The best shape of cluster for the mass-imbalanced Hubbard model on the anisotropic triangular lattice at n = 1

Spin-½ electrons move on an infinite two-dimensional lattice. The bond vectors, in the lattice basis, are of two types:
  α (sides): (1,0), (0,1), with t↑ = 1, t↓ = 0.6
  β (one diagonal): (1,1), with t↑ = 0.7, t↓ = 0.42
Each site has six bonds.

  H = Σ_bonds [−t↑ T↑_ij − t↓ T↓_ij] + Σ_sites U d_i,

with T↑_ij = c†_i↑ c_j↑ + h.c., T↓_ij = c†_i↓ c_j↓ + h.c., n_i = n_i↑ + n_i↓ and d_i = n_i↑ n_i↓. Here U = 3. There is n = 1 electron per site, with any magnetization, and e is the ground-state energy per site.

Which of these clusters of six sites gives the highest lower bound on e? Sites are named by position, so 10 is the site at (1,0).
  (a) 00 01 12 23 34 45
  (b) 01 10 12 21 22 33
  (c) 00 01 10 12 23 33
  (d) 00 01 10 12 13 21
  (e) 02 03 10 11 12 22
  (f) 00 01 02 11 12 21
  (g) 00 01 02 11 12 22
  (h) 00 01 10 11 12 21
  (i) 00 01 02 10 11 12

Bounds are rounded outwards (lower ones down, upper ones up). Gaps come from the printed numbers.

Averaging a ground state over the lattice's symmetries keeps its energy and gives equivalent terms equal means. So if a cluster operator h has the same total coefficient, for each type of term, as one cell of H − μ Σ n_i, then e − μ = ⟨h⟩, which is at least the lowest level λ of h over all sectors of particle number and Sᶻ. Each bound has its own best μ, and a cluster's means refer to a mixture of the lowest states of h with the right density. A cell has two α bonds and one β bond, so with the sites numbered as listed, equal weights are:
cluster | bonds | shape | weight of a bond (α, β) | of a site
(a) | α 12, β 23 34 45 56 | path | 2, 1/4 | 1/6
(b) | α 35 45, β 13 24 56 | tree | 1, 1/3 | 1/6
(c) | α 12 13 56, β 24 45 | path | 2/3, 1/2 | 1/6
(d) | α 12 13 45, β 24 36 | path | 2/3, 1/2 | 1/6
(e) | α 12 15 34 45 56, β 46 | triangle, three dangling sites | 2/5, 1 | 1/6
(f) | α 12 23 24 35 45 46, β 14 25 | three triangles, one dangling site | 1/3, 1/2 | 1/6
(g) | α 12 23 24 35 45 56, β 14 25 46 | four triangles | 1/3, 1/3 | 1/6
(h) | α 12 13 24 34 45 46, β 14 25 36 | four triangles | 1/3, 1/3 | 1/6
(i) | α 12 14 23 25 36 45 56, β 15 26 | four triangles | 2/7, 1/2 | 1/6

Upper bounds come from trial states. Uncorrelated sites, filled at random so as to minimize just the on-site terms, have energy 0. A Hartree–Fock state in a doubled cell (local spins up to 0.22, a net spin of 0.08 per site, densities that differ by up to 0.14 on equivalent sites) gives e ≤ −0.7024. Separate strips holding 5/6 of the bonds, in matrix-product states of bond dimension 50, give e ≤ −0.6355. A gap is the distance from a lower bound to −0.7024, relative to the energy 0.7024 gained over the uncorrelated sites.

Each bound is at its best μ. N lists the particle numbers in one optimal mixture, with uncertified probabilities.
cluster | equal weights | optimized weights | gap | N | seconds
(a) | −3.2658 | −2.7175 | 287% | 3 (0.023), 4 (0.085), 5 (0.194), 6 (0.421), 7 (0.136), 8 (0.111), 9 (0.025), others (0.005) | 3
(b) | −2.2281 | −1.8838 | 168% | 4 (0.006), 5 (0.157), 6 (0.744), 7 (0.014), 8 (0.077), others (0.002) | 2
(c) | −2.4497 | −2.2554 | 221% | 5 (0.06), 6 (0.88), 7 (0.06) | 2
(d) | −2.4372 | −2.2120 | 215% | 6 | 2
(e) | −1.9677 | −1.5993 | 128% | 5 (0.11), 6 (0.78), 7 (0.11) | 2
(f) | −1.5085 | −1.2959 | 84% | 5 (0.016), 6 (0.969), 7 (0.015) | 2
(g) | −1.4848 | −1.2906 | 84% | 6 | 1
(h) | −1.4364 | −1.2799 | 82% | 6 | 1
(i) | −1.3419 | −1.2209 | 74% | 6 | 1

Cluster (i) is best either way. Here a cluster with more bonds always gives the better optimized bound. Reweighting helps (a) most, by 0.5483.

The weights of (a), at μ = 1.5, round to
  h = −1.2 T↓_12 − 0.42 T↓_23 − 2 T↑_12 − 0.7 T↑_23 + 0.96 d_1 + 2.05 d_2 − 0.01 d_3 − 0.48 n_1 − 1.03 n_2 + 0.01 n_3.
With 0, 1, 2, … electrons the lowest levels are about 0.00, −2.87, −4.221, −4.221, −4.221, −4.221, −4.221, −4.221, −4.221, −4.218, −4.212, −2.87, 0.00. The proved minimum gives e ≥ −4.2212 + 1.5 = −2.7212. A separate certificate, not shown, has less rounded coefficients, and its own minimum over all particle numbers gives −2.7175.

The weights of (h), at μ = 1.78, round to
  h = −0.4(T↓_12 + T↓_13)/2 − 0.55(T↓_24 + T↓_34)/2 − 0.25(T↓_45 + T↓_46)/2 − 0.31 T↓_14 − 0.11(T↓_25 + T↓_36)/2 − 0.43(T↑_12 + T↑_13)/2 − 0.92(T↑_24 + T↑_34)/2 − 0.65(T↑_45 + T↑_46)/2 − 0.55 T↑_14 − 0.15(T↑_25 + T↑_36)/2 + 0.54 d_1 + 0.8(d_2 + d_3)/2 + 1.38 d_4 + 0.28(d_5 + d_6)/2 − 0.36 n_1 − 0.46(n_2 + n_3)/2 − 0.89 n_4 − 0.07(n_5 + n_6)/2.
The levels are about 0.00, −1.70, −2.62, −2.84, −2.96, −3.052, −3.060, −2.99, −2.86, −2.61, −2.25, −1.76, −0.56. The proved minimum gives e ≥ −3.0600 + 1.78 = −1.2800. A separate certificate with less rounded coefficients gives −1.2799.

For (i), at μ = 2.13, h is the sum over rows of the coefficient times the average of the operators.
operators | equal share | mean at equal shares (uncertified) | optimized coefficient, rounded
T↑_ij on α bonds, total −2:
  T↑_12, T↑_56 | 2/7 | 0.18 | −0.79
  T↑_14, T↑_36 | 2/7 | 0.60 | −0.33
  T↑_23, T↑_45 | 2/7 | 0.51 | −0.43
  T↑_25 | 1/7 | 0.37 | −0.45
T↓_ij on α bonds, total −1.2:
  T↓_12, T↓_56 | 2/7 | 0.65 | −0.35
  T↓_14, T↓_36 | 2/7 | 0.24 | −0.23
  T↓_23, T↓_45 | 2/7 | 0.37 | −0.32
  T↓_25 | 1/7 | 0.19 | −0.3
d_i, total 3:
  d_1, d_6 | 1/3 | 0.19 | 1.01
  d_2, d_5 | 1/3 | 0.16 | 1.74
  d_3, d_4 | 1/3 | 0.19 | 0.25
n_i, total −2.13:
  n_1, n_6 | 1/3 | 1.00 | −0.68
  n_2, n_5 | 1/3 | 0.91 | −1.26
  n_3, n_4 | 1/3 | 1.09 | −0.19
The terms that leave no choice add −0.7(T↑_15 + T↑_26)/2 − 0.42(T↓_15 + T↓_26)/2.
The levels are about 0.00, −1.59, −2.56, −2.96, −3.27, −3.347, −3.351, −3.339, −3.27, −3.03, −2.77, −2.03, −1.26. The proved minimum gives e ≥ −3.3514 + 2.13 = −1.2214. A separate certificate with less rounded coefficients gives −1.2209. Equal weights let ⟨T↓_12⟩ exceed ⟨T↓_25⟩ by 0.46, and the optimum brings both to about 0.38.

The gap 0.5185 of (i) splits among the terms of H by the difference of their uncertified means:
term | coefficient per site | mean in the bound | in the best trial state | part of the gap
T↑_ij on α bonds | −2 | 0.4324 | 0.3630 | 0.139
T↓_ij on α bonds | −1.2 | 0.3798 | 0.3512 | 0.034
T↑_ij on β bonds | −0.7 | 0.4194 | 0.2628 | 0.110
T↓_ij on β bonds | −0.42 | 0.3339 | 0.1089 | 0.095
d_i | 3 | 0.1779 | 0.2249 | 0.141

Two shapes can share H, each adding its own λ. Pairing (i) with (h) gives −1.2208, and pairing it with (a), (b), (c), (d), (e), (f) or (g) gains nothing at this precision.

Result: −1.2208 ≤ e ≤ −0.7024, a gap of 74%. The lower bound comes from pairing (i) with (h), by a separate certificate that is not shown.

With U set to zero, the optimized bounds become (a) −3.3904, (b) −2.5248, (c) −2.9299, (d) −2.8911, (e) −2.2416, (f) −1.9394, (g) −1.9387, (h) −1.9328 and (i) −1.8399, so the lead is unchanged.